Planar squeezing of a spin 10: bounds from sums of squares

How closely can a spin have both S_x = 8 and S_y = 0? The mean of (S_x − 8)² + 0.5 S_y² is that of H + 64. On the 21 states of S = 10, with [S_x, S_y] = iS_z,
H = S_x² + 0.5 S_y² − 16 S_x.
Bound the lowest eigenvalue E.

Bounds are rounded outwards (lower ones down, upper ones up). Gaps and percentages come from the printed numbers, unless stated otherwise.

A coherent state along the unit vector n has ⟨S_x²⟩ = 95 n_x² + 5, so ⟨H⟩ = 95 n_x² + 47.5 n_y² − 160 n_x + 7.5. At n = (√0.7084, 0, 0.54), E ≤ −59.868. At the unrounded minimum the curvatures of ⟨H⟩/S are 5.526 and 9.500, so harmonic fluctuations would lower its −59.8684 by (√9.500 − √5.526)²/4, to −60.0022 (uncertified). With m the projection on the unrounded best n, the states m = 9 and 8 lie 7.51 and 15.7 above m = 10, and |⟨10|H|8⟩| ≈ 1.44. Mixing m ≥ 8 gives E ≤ −60.0090, m ≥ 6 gives E ≤ −60.0593, m ≥ 2 gives E ≤ −60.1327 and m ≥ −6 gives E ≤ −60.3614.

Berezin–Lieb. H is an integral over coherent-state projectors, which resolve the identity, of a function found by S_x → 11 n_x and S_x² → 11·11.5 n_x² − 5.5. So E is at least that function's minimum on the sphere. The function is 126.5 n_x² + 63.25 n_y² − 176 n_x − 8.25. Completing squares, E ≥ −8.25 − 88²/126.5 ≥ −69.468.

Real squares. No multiple of the Casimir S_x² + S_y² + S_z² = 110 is needed. Completing each square, E ≥ 0 − 8² ≥ −64.000. Equality would need the sharp values S_x = 8 and S_y = 0, against ΔS_y ΔS_z ≥ |⟨S_x⟩|/2 = 4.

Complex squares are positive too, and bring in the commutators:
A = 1.005 S_x − 7.975, A†A = 1.010025 S_x² − 16.02975 S_x + 63.600625,
B = 0.005 S_z − 0.05 iS_y, B†B = 0.0025 S_y² + 0.000025 S_z² − 0.00025 S_x.
With 0.005 times the Casimir,
H + 0.55 = 1.005 S_x² + 0.505 S_y² + 0.005 S_z² − 16 S_x = A†A/1.005 + B†B/0.005 + r S_y² − 7.975²/1.005,
where r = 0.505 − 0.05²/0.005 ≈ 0.0050 > 0. So E ≥ −0.55 − 7.975²/1.005 ≥ −63.835.

Diagonalization gives E ≤ −60.361540, which is about 0.493 below the best coherent state's −59.8684. Gaps are shares of that 0.493. The ground state's unrounded moments give ⟨A†A/1.005⟩ ≈ 2.8, ⟨B†B/0.005⟩ ≈ 0.68 and ⟨r S_y²⟩ ≈ 0.0099. The harmonic estimate is too high by 73%. The best sums of squares of polynomials of degree d in the spin give these bounds, beside the (uncertified) moments of their dual solutions. Each row has its own certificate, which isn't printed, so d = 1 can beat the rounded squares above.
d | operators | E ≥ | gap | ⟨S_x²⟩ | ⟨S_y²⟩ | ⟨S_z²⟩ | ⟨S_x⟩ | time
1 | 4 | −63.827446 | 703% | 63.19 | 0.34 | 46.47 | 7.95 | 20 ms
2 | 9 | −60.399572 | 7.7% | 79.75 | 1.93 | 28.33 | 8.82 | 50 ms
3 | 16 | −60.362257 | 0.15% | 80.25 | 1.98 | 27.77 | 8.85 | 0.2 s
4 | 25 | −60.361542 | 0.00041% | 80.28 | 1.97 | 27.75 | 8.85 | 0.4 s
exact | – | −60.361541 | – | 80.28 | 1.97 | 27.75 | 8.85 | –

For other spins, with the linear terms multiplied by S/10, the energy, that scale and each method's gap are below. The row S = 10 uses the figures above, and the others unrounded ones.
S | E ≤ | scale | Berezin–Lieb | real squares | d = 1 | d = 2
5/2 | −3.299 | 0.174 | 1623% | 402% | 345% | ≤0.01%
5 | −14.458 | 0.430 | 1118% | 358% | 326% | 0.24%
10 | −60.361 | 0.493 | 1847% | 738% | 703% | 7.7%
20 | −247.836 | 0.273 | 6590% | 2995% | 2924% | 72%
40 | −1007.274 | 0.313 | 11244% | 5352% | 5285% | 63%